A moment bootstrap for the Kondo lattice model on the simple cubic lattice at n = 1

Spin-½ electrons move on an infinite three-dimensional lattice. Each site i also has a localized spin ½, labelled i′. The bond vectors, in the lattice basis, are (1,0,0), (0,1,0), (0,0,1). Each site has six bonds.

  H = −Σ_bonds t T_ij + Σ_sites J_K S_i·S_i′,

with T_ij = Σ_σ (c†_iσ c_jσ + h.c.), q_i = n_i − 1 and S_i the spin at i. Here t = 1 and J_K = −8. There is n = 1 electron per site, and e is the ground-state energy per site. Which families of operators raise the lower bound on e most?

Bounds on e are rounded outwards (lower ones down, upper ones up). Gaps and percentages come from the rounded bounds.

For any operators O_a, the matrix ⟨O_a† O_b⟩ is positive semidefinite. The expectation values (moments) of a ground state averaged over the symmetries of H, particle–hole included, obey this. So the least energy of all symmetric moments that do, and that have the given density, is a lower bound, which a sum of squares certifies. Sites are named by position, so 100 is the site at (1,0,0). The equation of motion
  [c↑(111), H] = −[c↑(011) + c↑(101) + c↑(110) + c↑(112) + c↑(121) + c↑(211)] − 4(S(111′)·σ c(111))↑
suggests which O to try, with σ the Pauli matrices.

Positive density matrices on single bonds, kept throughout, give e ≥ −6.5931. At that optimum the amplitudes g = ⟨c†_i↑ c_j↑⟩ around the unprimed orbital of a site have Σg² = 6 × 0.4703² ≈ 1.327, above Pauli's limit ⟨n↑⟩(1 − ⟨n↑⟩) = 0.500 × 0.500 ≈ 0.250. Operators are taken from windows: those of radius 0 to 2, counted in bonds, around the site 000 hold 1, 7 and 25 sites. Taking as O every c_i and c†_i in the largest window gives −4.1570. That optimum has Σg² = 6 × 0.188² ≈ 0.212. The orbital is empty, spin up, spin down or doubly occupied with probabilities 0.0246, 0.4754, 0.4754 and 0.0246, for which Cauchy–Schwarz allows 0.4754(√0.0246 + √0.0246)² ≈ 0.047, so no state has these moments. Adding b_iσ = (2n_i,−σ − 1)c_iσ and S_i′ c_i gives −3.2878. With windows of radius 0, 1 and 2 this bound is −6.5931, −3.4234 and −3.2878.

Upper bounds come from trial states. Uncorrelated sites, filled at random so as to minimize just the on-site terms, have energy −2. A Fermi sea among frozen local spins (hardly any net spin) gives e ≤ −2.9941. Separate rods holding 1/2 of the bonds, in matrix-product states of bond dimension 50, give e ≤ −2.6194. A gap is the distance from a lower bound to −2.9941, relative to the energy −2 + 2.9941 = 0.9941 gained over the uncorrelated sites.

Each round now tries every remaining family and keeps the best. One-site operators fill the window of radius 2, and the others that of radius 1, which has 6 bonds. Here a pair i, j is a bond; a triple i, j, k is any three connected sites; l is two bonds from i. Adjoints and all spin components are included, and an index may be primed. The 3-site ρ is the density matrix of the sites 000 001 010 and 000 001 002. A ground state also has ⟨[H, O]⟩ = 0, which is tried for number-conserving O of low degree whose equation needs no new moments. Trials above a size limit were skipped. Each entry is the rise of the rounded lower bound, in percent of the distance 0.2937 from −3.2878 to the upper bound, and 0 stands for anything under 0.05.
family | new moments at first | round 1 | round 2 | round 3 | round 4 | round 5 | round 6
{n_i, n_i², S_i S_i′, S_i, c†_i c_j} | 105 | 0 | 0 | 0 | 0.1 | 0.2 | 0.1
{c_i c_i, c_i c_j} | 13 | 0 | 0 | 0 | 0.1 | 0 | 0
q_i c_j | 22 | 0.5 | 0.7 | 0.8 | 0.7 | kept | kept
S_i c_j | 66 | 3.6 | kept | kept | kept | kept | kept
c†_i c_j c_j | 22 | 0.2 | 0.3 | 0.4 | 0.6 | 0.4 | 0.2
S_i S_j | 26 | 0 | 0.7 | 0.5 | 0.1 | 0.4 | 0.3
{c†_i b_j, b†_i b_j} | 14 | 0 | 0 | 0 | 0 | 0 | 0
q_i b_j | 22 | 0.3 | 0.4 | 0.5 | 0.7 | 0.9 | kept
c†_i c_j c_k | 119 | 0 | 0 | 0 | 0.2 | 0.2 | not tried
q_i c_l | 41 | 0 | 0.1 | 0 | 0 | 0.1 | 0.1
S_i c_l | 120 | 0.5 | 3.9 | kept | kept | kept | kept
3-site ρ | 774 | 0.5 | 2.0 | 4.2 | kept | kept | kept
⟨[H, O]⟩ = 0 | 0 | no equations | 0 | 0.1 | 0.6 | 0.3 | 0.3
Once S_i c_j is in, the gain from S_i c_l grows from 0.5% to 3.9%. Once S_i c_l is in, the gain from 3-site ρ grows from 2.0% to 4.2%.

In the ladder each row adds to those above it. The last columns are some uncertified means at one optimum. Sums and limits use their unrounded values.
added | moments | largest matrix | seconds for this solve alone | lower bound | gap | S_i·S_i′ | T_ij | Σg² | its Cauchy–Schwarz limit
bonds only | 25 | 10 | <0.1 | −6.5931 | 362% | 0.119 | 1.881 | 1.327 | 0.245
c_i | 28 | 25 | <0.1 | −4.1570 | 117% | 0.238 | 0.752 | 0.212 | 0.047
{b_i, S_i′ c_i} | 52 | 75 | <0.1 | −3.2878 | 30% | 0.178 | 0.622 | 0.145 | 0.205
S_i c_j | 118 | 99 | 0.2 | −3.2771 | 28% | 0.175 | 0.626 | 0.147 | 0.208
S_i c_l | 242 | 159 | 1 | −3.2656 | 27% | 0.174 | 0.624 | 0.146 | 0.209
3-site ρ | 976 | 159 | 6 | −3.2534 | 26% | 0.173 | 0.622 | 0.145 | 0.210
q_i c_j | 996 | 171 | 4 | −3.2513 | 26% | 0.173 | 0.622 | 0.145 | 0.210
q_i b_j | 1016 | 183 | 4 | −3.2487 | 26% | 0.173 | 0.621 | 0.144 | 0.209
⟨[H, O]⟩ = 0 | 1016 | 183 | 6 | −3.2478 | 26% | 0.172 | 0.624 | 0.146 | 0.210
all the others at once | 1382 | 315 | 18 | −3.2399 | 25% | 0.172 | 0.622 | 0.145 | 0.208
A spin with six neighbours has Σ_j S_i·S_j ≥ −2. In the row 'c_i', the unprimed orbital of a site holds a spin with probability 0.951, which allows −1.902, yet the sum is −2.891. The later rows respect this to 0.01 on that orbital.

From the bound −3.2478 after round 6, leaving out {b_i, S_i′ c_i} costs 0.3182; c_i costs 0.1522; S_i c_j costs 0.0242; S_i c_l costs 0.0169; 3-site ρ costs 0.0134; q_i b_j costs 0.0027; q_i c_j costs 0.0022; ⟨[H, O]⟩ = 0 costs 0.0009.

The gap 0.2458 of the best bound splits among the terms of H by the difference of their uncertified means:
term | coefficient per site | mean in the bound | in the best trial state | part of the gap
S_i·S_i′ | −8 | 0.1716 | 0.1830 | −0.091
T_ij | −3 | 0.6224 | 0.5100 | 0.337

Result: −3.2399 ≤ e ≤ −2.9941, a gap of 25%.